The vertical singlet–triplet gap of divinyl ether, by partitioning

Divinyl ether, C₄H₆O, is the planar all-trans zigzag CH₂–CH–O–CH–CH₂, numbered 1 to 5 in that order. Its chain bonds lie in the yz plane at ±30° to +y, with the even atoms towards +z, and all its angles are 120°. Its bonds, and their symmetric copies, are C1–C2 = 1.34, C2–O3 = 1.36 and C–H = 1.09 Å. Ĥ is the Coulomb Hamiltonian of 6 π electrons (32 more are frozen) in 5 orbitals: π₁² π₂² π₃² of Hartree–Fock (RHF) in cc-pVDZ, and the 2 virtual π combinations closest to the STO-3G space. Its rounded integrals define a finite-basis problem, not the continuum one. Energies are in mEh, with totals counted from E(RHF) = −229.778 Eh. The Fock levels are π₁ −621 (70% on O3), π₂ −390, π₃ −320 (28% each on C1 and C5), π₄ 271 and π₅ 316 (26% each on C2 and C4). Percentages are uncertified weights of orbitals on atoms and, below, of vectors in excitations i → a of the RHF determinant (only the largest are listed). The active orbitals are then relaxed to minimize the mean energy of the two states below (CASSCF), and keep their names.

Bound G = E(triplet) − E(singlet) between the lowest states of each spin in these orbitals (labels in C₂v), from growing sets of perturbatively selected configurations. Bounds are rounded outwards. Widths are taken from the printed bounds; other table entries, intermediate steps and diagnostics use unrounded values.

As an exception, the bounds on G come from the printed bounds on the two energies. The Ritz bound U is rounded up.

Each set starts from the heaviest configuration in its spin's lowest state, as found by an untimed diagonalization. The kept configurations give a Ritz bound U, with residual r. Replacing Ĥ's block among the others by anything smaller gives a lower bound, as a small Schur complement. Two choices are a flat floor q, and a scaled diagonal U + κ(D − U), with D each configuration's mean energy. The best q and κ are found from that whole block, and proved by Cholesky factorizations. For small r, the scaled bound is usually about U − e₂/κ, where e₂ = Σr²/(D − U) is the second-order correction.

The singlet (28 ¹A₁ states) starts from RHF's occupations. Its largest second-order terms are 16.6 (π₂ π₃ → π₄ π₅), 6.77 (π₂² → π₄²) and 6.36 (π₃² → π₅²). With a residual norm of 184.18 and q = 258, the flat bound is 130.09 − √(127.91² + 184.18²) ≈ −94.2.
kept | ms | U | ‖r‖ | q | flat bound | e₂ | κ | scaled bound | state that limits κ
1 | 5 | 2.2 | 184 | 258 | −94.2 | 43.9 | 0.37 | −87.6 | 25% π₂ π₃ → π₄ π₅
3 | 5 | −11.7 | 183 | 329 | −117.9 | 45.1 | 0.55 | −104.2 | 22% π₃² → π₄²
4 | 4 | −23.1 | 153 | 348 | −94.3 | 28.6 | 0.57 | −81.9 | 19% π₂² → π₅²
6 | 4 | −38.1 | 107 | 349 | −68.4 | 12.2 | 0.64 | −58.6 | 20% π₁ π₃ → π₄²
9 | 4 | −46.9 | 76.1 | 351 | −63.1 | 5.03 | 0.67 | −55.0 | 29% π₃ → π₅
13 | 4 | −51.5 | 32.5 | 361 | −54.4 | 0.850 | 0.71 | −52.8 | 30% π₁ π₃² → π₄² π₅
With 9 kept, the scaled bound is 2.6 under the uncertified −52.440, and the flat one 11. Plain U − e₂ is no bound: with 1 kept it gives −41.7, above that −52.440.

The triplet (24 ³B₂ states) starts from π₃ → π₄. Its largest second-order terms are 151 (π₂ → π₅), 6.93 (π₂ π₃² → π₄² π₅) and 4.75 (π₂² π₃ → π₄ π₅²). With a residual norm of 179.38 and q = 250, the flat bound is 236.60 − √(13.40² + 179.38²) ≈ 56.7.
kept | ms | U | ‖r‖ | q | flat bound | e₂ | κ | scaled bound | state that limits κ
1 | 4 | 223.3 | 179 | 250 | 56.7 | 178 | 0.11 | 62.6 | 34% π₂ → π₅
2 | 4 | 140.1 | 142 | 282 | 52.5 | 29.1 | 0.34 | 73.8 | 26% π₂ π₃ → π₄²
3 | 4 | 129.8 | 125 | 283 | 56.3 | 21.8 | 0.36 | 77.7 | 26% π₂ π₃ → π₄²
5 | 3 | 112.5 | 67.4 | 284 | 88.6 | 4.48 | 0.38 | 100.8 | 27% π₂ π₃ → π₄²
8 | 4 | 110.3 | 52.4 | 284 | 93.2 | 2.67 | 0.39 | 103.0 | 27% π₂ π₃ → π₄²
11 | 4 | 109.6 | 44.9 | 293 | 95.5 | 1.75 | 0.42 | 104.9 | 29% π₂ π₃ → π₄²
With 8 kept, the scaled bound is 4.5 under the uncertified 107.545, and the flat one 14. Plain U − e₂ is no bound: with 2 kept it gives 111.0, above that 107.545. Ignoring the signs outside the kept 8, as Gershgorin's discs do, would cut κ from 0.39 to 0.23.

Factorizations show that no other symmetry of either spin in this space falls below its bound. Row by row, with the better lower bound, G lies in [60.4, 310.9], [85.5, 244.3], [100.8, 211.7], [138.9, 171.1], [149.9, 165.3] and [156.4, 162.4]. The last is [4.25, 4.42] eV, with a width of 3.8% of the uncertified |G| = 160.0 mEh. In this space the singlet is lower, as row 1 is the first to show.

Varying C2–O3, with new orbitals and about 45% kept:
C2–O3 | singlet | energy | triplet | energy | G
1.20 Å | ¹A₁, 92% RHF's occupations | [3.8, 5.0] | ³B₂, 74% π₃ → π₄ | [157.5, 160.7] | [152.5, 156.9]
1.36 Å | ¹A₁, 91% RHF's occupations | [−52.8, −51.5] | ³B₂, 63% π₃ → π₄ | [104.9, 109.6] | [156.4, 162.4]
1.50 Å | ¹A₁, 91% RHF's occupations | [−24.7, −23.3] | ³B₂, 56% π₃ → π₄ | [136.9, 139.5] | [160.2, 164.2]
1.60 Å | ¹A₁, 91% RHF's occupations | [13.7, 15.3] | ³B₂, 52% π₃ → π₄ | [176.7, 179.1] | [161.4, 165.4]